Bottom of the lowest band, from local energies, in a one-dimensional lattice without a centre of inversion

A particle in the infinite continuum has H = −∇² + V, where

V = 0.2 C₁ + 0.1 C₂ + 0.1 C₃
C₁ = cos x
C₂ = sin x
C₃ = sin 2x

Here x is the position times the lattice's wave number b, and energies are in units of ħ²b²/2m. Bound the least energy E₀, which is measured from V's mean.

Bounds are rounded outwards (lower ones down, upper ones up). Percentages come from the printed numbers.

Term by term V ≥ −(0.2×1 + 0.1×1 + 0.1×1) = −0.4, and subdividing the cell proves V ≥ v = −0.219. To improve on E₀ ≥ −0.219, write H = (∇ + ∇S)†·(∇ + ∇S) + ε, with S real and periodic. Here ε = V + ∇²S − |∇S|² is the local energy of exp(−S). The first term is nonnegative and annihilates exp(−S), so min ε ≤ E₀ ≤ max ε (Barta).

Build S from C₁, C₂ and C₃. Each symmetrized wave C below has −∇²C = tC, so its coefficient in ∇Cᵢ·∇Cⱼ is that in CᵢCⱼ times (tᵢ + tⱼ − t)/2.

wave | t | size at most
C₁ | 1 | 1
C₂ | 1 | 1
C₃ | 4 | 1
C₄ = cos 2x | 4 | 1
C₅ = cos 3x | 9 | 1
C₆ = sin 3x | 9 | 1
C₇ = cos 4x | 16 | 1

C₁² = 1/2 + (1/2) C₄, so |∇C₁|² = 1/2 − (1/2) C₄
C₁C₂ = (1/2) C₃, so ∇C₁·∇C₂ = −(1/2) C₃
C₁C₃ = (1/2) C₂ + (1/2) C₆, so ∇C₁·∇C₃ = C₂ − C₆
C₂² = 1/2 − (1/2) C₄, so |∇C₂|² = 1/2 + (1/2) C₄
C₂C₃ = (1/2) C₁ − (1/2) C₅, so ∇C₂·∇C₃ = C₁ + C₅
C₃² = 1/2 − (1/2) C₇, so |∇C₃|² = 2 + 2 C₇

For S = s₁C₁ + s₂C₂ + s₃C₃, ε has mean −0.5 s₁² − 0.5 s₂² − 2 s₃², and its terms include C₁ times 0.2 − s₁ − 2 s₂s₃, C₂ times 0.1 − s₂ − 2 s₁s₃ and C₃ times 0.1 − 4 s₃ + s₁s₂.

The coefficients 0.2, 0.1 and 0.025 would make ∇²S cancel V. Tuned for a term-by-term estimate, S = 0.19 C₁ + 0.089 C₂ + 0.029 C₃ gives
ε = −0.0236925 + 0.004838 C₁ − 0.00002 C₂ + 0.00091 C₃ + 0.0140895 C₄ − 0.005162 C₅ + 0.01102 C₆ − 0.001682 C₇.
The waves add up to at most 0.03773 in size, so E₀ ≥ −0.0615.

Tuned for the true minimum, S = 0.18 C₁ + 0.077 C₂ + 0.025 C₃ gives
ε = −0.0204145 + 0.01615 C₁ + 0.014 C₂ + 0.01386 C₃ + 0.0132355 C₄ − 0.00385 C₅ + 0.009 C₆ − 0.00125 C₇.
At x = 3π/2, ε ≈ −0.0399, and subdivision proves −0.0400 ≤ ε ≤ 0.030 everywhere.

Since min ε is concave in S, it can be maximized numerically, and then proved by subdivision. The listed waves join S in order of their terms' sizes in the last ε above. The shortfall is measured from the upper end of −0.02437423 ≤ E₀ ≤ −0.02437421, which Ritz's method and a Schur complement give in 55 fully symmetric functions (the ground state is positive, so it has that symmetry).

waves in S | rounded coefficients of C₁, C₂, C₃ | E₀ ≥ | relative shortfall | time
C₁, C₂ and C₃ | 0.18, 0.077, 0.025 | −0.0399 | 64% | 8 ms
+ C₄, C₆ | 0.19, 0.089, 0.029 | −0.0277 | 14% | 14 ms
+ C₅, C₇ | 0.19, 0.089, 0.029 | −0.02534 | 4.0% | 27 ms
+ 7 more from the previous row's ε | 0.19, 0.089, 0.029 | −0.02492 | 2.2% | 23 ms
+ 12 more from the previous row's ε | 0.19, 0.089, 0.029 | −0.02477 | 1.6% | 51 ms

Second-order perturbation theory gives −0.2²×(1/2)/1 − 0.1²×(1/2)/1 − 0.1²×(1/2)/4 ≈ −0.02625, which is provably too low, by about 7.7% of |E₀|.

Scale V by λ, and compare the first row's bound and relative shortfall with those of the Schur complement on the 5 functions of least t, which lowers λV among the rest to a floor proved afresh for each λ. Barta's bounds use the unrounded coefficients.

λ | E₀ at most | floor of λV | rounded coefficients in S | Barta | Schur
1 | −0.02437421 | −0.219 | 0.18, 0.077, 0.025 | −0.0399 (64%) | −0.02437445 (0.00098%)
4 | −0.288748 | −0.873 | 0.47, 0.15, 0.073 | −0.357 (24%) | −0.288848 (0.035%)
16 | −2.049 | −3.5 | 1.1, 0.12, 0.17 | −2.132 (4.1%) | −2.064 (0.73%)

The Schur bound is the higher at each of these depths.